Weighted clusters for the spin-1/2 Heisenberg model on a six-coordinated trigonal net, J = (1, 1)

Spins 1/2 sit on an infinite six-coordinated trigonal net. Its 3D cell has three sites (A1 to A3), and A2(0,−1,−1) is A2 shifted by (0,−1,−1) cells. Each cell's nine bonds form two symmetry classes:
class 1, J₁ = 1: A1–A2, A1–A2(0,−1,−1), A1–A3, A1–A3(−1,0,−1), A2–A3, A2–A3(−1,1,0) (making sheets)
class 2, J₂ = 1: A1–A2(0,0,−1), A1–A3(−1,0,0), A2–A3(0,1,0) (making chains)
H = Σ J Sᵢ·Sⱼ counts each bond once, with ħ = 1. Bound the ground-state energy per site, e.

Bounds are rounded outwards (lower ones down, upper ones up). Unless stated otherwise, gaps and percentages come from the printed numbers.

Let c₁, c₂ be the means of ⟨S·S⟩ over each class. Then e = 2c₁ + c₂. Adding angular momenta shows 4c₁ + 2c₂ ≥ −2 on a six-arm star (A1, A2, A3, A2(0,0,−1), A3(−1,0,0), A2(0,−1,−1), A3(−1,0,−1)). Multiplying by 0.5 gives e ≥ −1.0000.

Any state bounds e from above. These repeat a unit along the given cell vectors, perhaps with commuting or disjoint gates on top, so that interval arithmetic can evaluate them on the infinite lattice.
optimized unit | repeated by | e ≤
24 unentangled spins | (2,0,0) (0,2,0) (0,0,2) | −0.4451
24 spins with 72 commuting gates exp(−iθSᶻSᶻ), one a bond, in local axes | (2,0,0) (0,2,0) (0,0,2) | −0.5904
one 12-site cluster | (1,0,1) (1,0,−1) (0,2,0) | −0.5423
one 12-site cluster joined by three 4-site gates | (1,1,0) (1,−1,0) (0,1,2) | −0.5943

For Anderson's cluster bound, spread one cell's total couplings, 6 for c₁ and 3 for c₂, over the matching terms in a cluster, to make an operator W. Averaged over its symmetry copies, ⟨W⟩ = 3e in the ground state, so e ≥ λ/3 for its lowest eigenvalue λ. The weights can be tuned, and other terms added with weights that cancel over equivalent places, since neither changes that average. These are six of 47 clusters tried with tuned weights, each the best trade-off of bound and simplicity in its size range, except IV, picked as a weaker contrast:
I, a class-1 bond with three of its nine neighbours: A1, A2, A3, A3(−1,0,0), A3(−1,1,0)
II, a square with four of its 14 neighbours: A1, A2, A1(0,0,1), A3(−1,0,0), A3, A2(0,−1,0), A3(0,1,0), A2(−1,−1,0)
III, a class-1 bond with eight of its nine neighbours and one further site: A1, A2, A3, A3(−1,0,0), A1(0,0,1), A3(−1,1,0), A1(0,1,1), A2(0,0,−1), A3(0,1,0), A1(0,1,0), A3(−1,0,−1)
IV, a class-1 hexagon with six of its 18 neighbours: A1, A2, A3(−1,1,0), A1(−1,1,0), A2(−1,0,−1), A3(−1,0,−1), A1(−1,0,0), A1(0,1,0), A2(−1,0,0), A2(0,0,−1), A3(−1,0,0), A3(−1,1,−1)
V, a class-1 bond with its nine neighbours and two further sites: A1, A2, A3, A3(−1,0,0), A1(0,0,1), A3(−1,1,0), A1(0,1,1), A3(−1,0,−1), A2(0,−1,−1), A2(0,0,−1), A3(0,1,0), A1(0,1,0), A3(−1,1,−1)
VI, a class-1 bond with its nine neighbours and three further sites: A1, A2, A3, A3(−1,0,0), A1(0,0,1), A3(−1,1,0), A1(0,1,1), A3(−1,0,−1), A2(0,−1,−1), A2(0,0,−1), A2(0,−1,0), A3(0,1,0), A1(0,1,0), A3(−1,1,−1)

The table has certified lower bounds on e, with the number of free weights in brackets. The gap is from a row's best bound to the best trial state's energy, relative to that energy's magnitude, 0.5943.
cluster | sites | bonds by class | equal weights | tuned weights | added pair terms | added four-site terms | gap | seconds
I | 5 | 4+1 | −1.2800 | −1.0176 (3) | none free | none free | 71% | <0.1
II | 8 | 6+5 | −0.8675 | −0.8364 (4) | −0.8333 (6) | −0.8289 (21) | 39% | 0.2
III | 11 | 10+5 | −0.9448 | −0.7799 (13) | −0.7607 (36) | not run | 28% | 3
IV | 12 | 12+6 | −0.8591 | −0.8366 (1) | −0.8342 (2) | none free | 40% | 0.4
V | 13 | 14+5 | −0.8993 | −0.7689 (17) | −0.7458 (53) | not run | 25% | 10
VI | 14 | 16+6 | −0.9080 | −0.7685 (20) | −0.7445 (64) | not run | 25% | 25
On VI, tuned weights close 44% of the gap from −0.9080 and added pair terms 7.7%. The 11 sites of III beat the 12 of IV by 0.0735.

Number the sites of III from 1 to 11. Each row's terms share its weight evenly.
for | terms | equal weight | mean in a ground state of that W | tuned weight
c₁ | 1–2 | 0.6 | −0.039 | 1.254
c₁ | 1–3 | 0.6 | −0.186 | 0.639
c₁ | 1–11 | 0.6 | −0.537 | 0.04
c₁ | 2–3 | 0.6 | −0.373 | 1.175
c₁ | 2–6 | 0.6 | −0.137 | 1.159
c₁ | 2–7 | 0.6 | 0.068 | 1.157
c₁ | 4–5 | 0.6 | −0.655 | 0
c₁ | 6–7 | 0.6 | −0.613 | 0.544
c₁ | 8–10 | 0.6 | −0.471 | 0.017
c₁ | 9–10 | 0.6 | −0.320 | 0.015
c₂ | 1–4 | 0.6 | −0.198 | 0.119
c₂ | 1–8 | 0.6 | −0.285 | 0.121
c₂ | 2–5 | 0.6 | −0.204 | 1.377
c₂ | 2–9 | 0.6 | −0.477 | 1.378
c₂ | 6–10 | 0.6 | −0.296 | 0.005
Equal weights let c₁ be −0.655 on 4–5 but 0.068 on the equivalent 2–7. Tuning gives these two terms the weights 0 and 1.2, and both means become −0.186 in a mixture of the tuned W's lowest states. For total Sᶻ = 1/2, 3/2, 5/2, 7/2, 9/2, W's lowest levels are −2.3395, −2.3395, −2.3299, −2.3096, −2.1332, and no other sector goes below the least of them. With these rounded weights, interval Cholesky factorization proves W ≥ −2.3395, so e ≥ −0.7799.

That optimum still tells apart operators that the lattice makes equivalent. Added terms equalize the sets (a), (b) and (c) in turn, each the best of up to four tried, using eight of the 23 further free weights.
set | added terms | mean just before its turn | weight
(a) | S·S on 1–6 | −0.003 | 0.161
(a) | S·S on 8–9 | −0.158 | −0.161
(b) | S·S on 1–10 | 0.079 | −0.212
(b) | S·S on 2–8 | 0.065 | −0.203
(b) | S·S on 3–9 | 0.158 | 0.364
(b) | S·S on 4–6 | 0.077 | −0.357
(b) | S·S on 4–11 | 0.202 | 0.098
(b) | S·S on 5–7 | 0.143 | 0.31
(c) | S·S on 3–10 | −0.347 | 0.012
(c) | S·S on 4–7 | −0.359 | −0.045
(c) | S·S on 10–11 | 0.017 | 0.033
The 15 earlier weights are now 1.309, 0.51, 0.128, 1.154, 1.181, 1.041, 0.177, 0.364, 0.008, 0.128, 0.228, 0.209, 1.24, 1.256, 0.067. With this rounding, W ≥ −2.3001, so e ≥ −0.7667, a gain of 0.0132. With unrounded weights, the three steps bring 14%, 68% and 18% of the gain. The table's −0.7607 comes from a separate certificate, with all 36 free weights tuned to seven decimals.

The best lower bound is the table's entry for VI with added pair terms, whose certificate isn't printed. So −0.7445 ≤ e ≤ −0.5943, which is 0.1492 to 0.2994 below the unentangled state's −0.4451. Diagonalizing 18 sites with periods (1,0,2) (1,0,−1) (0,2,0) gives an uncertified −0.6558.
uncertified mean | optimum of cluster VI | best trial state | difference × coefficient in e
c₁ | −0.1793 | −0.1392 | 0.0802
c₂ | −0.3859 | −0.3160 | 0.0699
The last column adds up to 0.1501, which differs from cluster VI's gap of 0.1502 owing to rounding.

Retuning cluster V, without added terms, at other values of J₂ gives these bounds, beside its uncertified means:
J₂ | e ≥ | c₁ | c₂
0.25 | −0.5154 | −0.23 | −0.20
0.5 | −0.5833 | −0.21 | −0.32
0.75 | −0.6713 | −0.20 | −0.37
1.25 | −0.8728 | −0.17 | −0.42
1.5 | −0.9809 | −0.16 | −0.44
2 | −1.2055 | −0.15 | −0.46
Used as a trial state at another J₂, the original ground state has energy e + (c₂)(J₂ − 1), which can't be below that row's bound. Since e ≤ −0.5943, J₂ = 2 gives c₂ ≥ (−1.2055 + 0.5943)/1 ≥ −0.612 and J₂ = 0.25 gives c₂ ≤ (−0.5154 + 0.5943)/(−0.75) ≤ −0.105.